Replacing the long-range repulsion in a six-dot piece of the triangular lattice by a short-range lower bound

The dots, with one orbital each, lie on a triangular grid:

 1   2   3   4
   5       6

The seven nearest-neighbour bonds are 1–2–3–4, 1–5, 2–5, 3–6 and 4–6. The Hamiltonian is H = −t Σ hᵢⱼ + U Σ nᵢ↑nᵢ↓ + Σ Vᵢⱼnᵢnⱼ, where hᵢⱼ = Σσ (c†ᵢσ cⱼσ + h.c.) hops along a bond. Here t = 1 and U = 4, so energies are in units of t. The last sum has each pair of dots once. At r spacings apart, Vᵢⱼ is 1.6/r rounded to 0.01.

E₀ is the lowest energy of this finite extended Hubbard model with four electrons. How much of the repulsion can a short-range model keep, while staying below it as an operator?

Bounds are rounded outwards (lower ones down, upper ones up), and the uniform repulsion W is rounded down. Errors come from the printed numbers.

Up to one-body terms the repulsion is ½Σᵢⱼ Vᵢⱼnᵢnⱼ, with Vᵢᵢ = U. Its rows for inequivalent dots are:
dot 1: 4.00, 1.60, 0.80, 0.53, 1.60, 0.60
dot 2: 1.60, 4.00, 1.60, 0.80, 1.60, 0.92
dot 5: 1.60, 1.60, 0.92, 0.60, 4.00, 0.80

Put xᵢ = nᵢ − ρᵢ, with ρ = (0.76, 0.56, 0.56, 0.76, 0.68, 0.68) rounded from the symmetry-averaged density of H's numerical ground state, so that Σxᵢ = 0; all eigenvalues below are on such neutral vectors. If V − W is positive semidefinite on them, dropping ½x·(V − W)x can only lower the energy. This is Onsager's argument, and it leaves the repulsion W and a one-body potential. The simpler model's ground state, tried in the full H, also gives an upper bound. A uniform on-site W can be as large as V's least eigenvalue, 1.941, whose charge pattern is (0.23, −0.65, 0.65, −0.23, 0.17, −0.17). With W = 1.94, the dropped term's mean in H's numerical ground state is spread over V's eigenvectors as follows.

eigenvalue v | ⟨x²⟩ along it | ½(v − 1.94)⟨x²⟩
1.941 | 0.5122 | 0.0003
2.326 | 0.5401 | 0.104
2.465 | 0.5321 | 0.140
2.742 | 0.4550 | 0.182
4.803 | 0.0496 | 0.071

A small semidefinite program then chooses, for each of two ranges, a W that is positive semidefinite on neutral vectors and makes that mean nearly least, and V − W ⪰ 0 is checked exactly after rounding. The table has one entry of each symmetry class where some W isn't 0.

dot or pair | V | W on-site | W up to one bond
1 | 4.00 | 2.28 | 3.47
2 | 4.00 | 1.85 | 2.91
5 | 4.00 | 2.34 | 3.20
1–2 | 1.60 | 0 | 0.80
1–5 | 1.60 | 0 | 1.00
2–3 | 1.60 | 0 | 0.51
2–5 | 1.60 | 0 | 0.68

Each interacting model's energy is certified by Cholesky factorization in every spin sector, in about 0.01 s. The best determinant found gives −0.161, which is 0.367 above the last row's upper bound. Errors are measured from that bound, as shares of this correlation energy.

W | largest eigenvalue of V − W | dropped term's mean in H's state | Σ⟨nᵢ↑nᵢ↓⟩ in the simpler model | E₀ ≥ | E₀ ≤ | lower bound's error
none (Hartree) | 4.80 | 2.524 | 0.67 | −3.386 | −0.133 | 779%
uniform on-site | 2.86 | 0.497 | 0.44 | −1.046 | −0.507 | 141%
on-site | 2.58 | 0.267 | 0.42 | −0.810 | −0.513 | 77%
up to one bond | 0.13 | 0.035 | 0.40 | −0.565 | −0.528 | 10%
all of V | 0.00 | 0.000 | 0.40 | −0.529 | −0.528 | –

Cutting V off in the fluctuations x, while keeping the one-body potential, isn't safe. Taking U alone or U and the bonds' Vᵢⱼ as W leaves least eigenvalues of −2.06 and −2.02 in V − W, and gives energies of about 1.011 and −0.544, the first of which is above E₀.